The one-dimensional exponential model of [Be–H]²⁺

Three electrons on a continuous line repel by w(r) = exp(−r/2), in atomic units. Fixed nuclei of charges 4 and 1 at x = −2 and 2 attract each with v(x) = −4 exp(−|x + 2|/2) − exp(−|x − 2|/2). E is the lowest doublet. Nuclear repulsion is not included.

Bounds, including those on v and orbital energies, are rounded outwards (lower ones down, upper ones up). Gaps come from the printed numbers.

Cutting the line at ±10 with Neumann conditions can only lower E, and v ≥ −0.076 outside. With one, two or three electrons out there, their repulsion dropped and the rest bounded as below, the energy is at least −5.295 − 0.076 = −5.371, −3.005 − 2 × 0.076 = −3.157 or −3 × 0.076 = −0.228. So a lower bound for |x| < 10 holds on the whole line, up to −5.371.

At the nuclei, v(−2) = −4 − exp(−2) = −4.135 and v(2) = −4 exp(−2) − 1 = −1.541. Inside the cuts, orbitals 1 to 4 have energies of at least −3.005, −1.811, −1.303, −0.957. Dropping w gives E ≥ −2 × 3.005 − 1.811 = −7.821.

A preliminary trial state gives E ≤ −6.24. Bazley's inequality w ≥ P[P(w + c)⁻¹P]⁻¹P − c holds for any projection P and shift c > 0. If P keeps the orbital products with energy under the cutoff −6.24 + 3c, all others stay at or above −6.24, and a finite matrix gives the bound. Projected singly, the pairs in the orbitals (1,1,2), even or odd under exchange, would trade means for harmonic means:
pair | number | ⟨w⟩ | 1/⟨1/(w + 0.2)⟩ − 0.2
(1,1) even | 1 | 0.728 | 0.689
(1,2) odd | 1.5 | 0.542 − 0.080 ≈ 0.462 | 0.421
(1,2) even | 0.5 | 0.542 + 0.080 ≈ 0.622 | 0.554
First order is about −7.821 + 0.728 + 1.5 × 0.462 + 0.5 × 0.622 ≈ −6.089. The cutoff −5.64 keeps 14 doublets and gives −6.280. The best trial state's main configurations in the first eight orbitals have these uncertified weights.
orbitals | energy | in that matrix's lowest state | in the best trial state
(1,1,2) | −2 × 3.005 − 1.811 = −7.821 | 0.6235 | 0.6120
(1,1,3) | −2 × 3.005 − 1.303 = −7.313 | 0.2600 | 0.2625
(1,1,4) | −2 × 3.005 − 0.957 = −6.967 | 0.1050 | 0.1104
(1,2,3) | −3.005 − 1.811 − 1.303 = −6.119 | 0.0097 | 0.0108
(1,2,4) | −3.005 − 1.811 − 0.957 = −5.773 | 0.0009 | 0.0010
(1,2,2) | −3.005 − 2 × 1.811 = −6.627 | 0.0006 | 0.0005
(2,2,3) | −2 × 1.811 − 1.303 = −4.925 | left out | 0.0005
all others | – | 0.0003 | 0.0023

Rayleigh–Ritz with walls at ±10 gives upper bounds, and gaps are relative to w's effect, 1.57.
c | cutoff | Neumann states | lower | upper | gap | time
0.2 | −5.64 | 14 | −6.280 | −6.244 | 2.3% | 30 ms
0.5 | −4.74 | 35 | −6.261 | −6.248 | 0.83% | 40 ms
1 | −3.24 | 122 | −6.2541 | −6.2500 | 0.26% | 70 ms
2 | −0.24 | 729 | −6.25176 | −6.25075 | 0.064% | 0.33 s
So −6.25176 ≤ E ≤ −6.25075. Removing electrons in turn (the least spin is lowest, by Lieb–Mattis) leaves [Be–H]³⁺ in [−5.29480, −5.29477], costing 0.95595 to 0.95699, then [Be–H]⁴⁺ in [−3.00476, −3.00474], costing 2.29001 to 2.29006.

Moving the two nuclei gives:
distance | nuclear repulsion | that plus E
3 | 4w(3) = 0.8925 | [−5.6850, −5.6838]
3.5 | 4w(3.5) = 0.6951 | [−5.70755, −5.70655]
4 | 4w(4) = 0.541341 | [−5.71042, −5.70940]
4.5 | 4w(4.5) = 0.4216 | [−5.7027, −5.7008]
5.5 | 4w(5.5) = 0.2557 | [−5.6745, −5.6726]
So along this path the total has a local minimum between 3.5 and 4.5.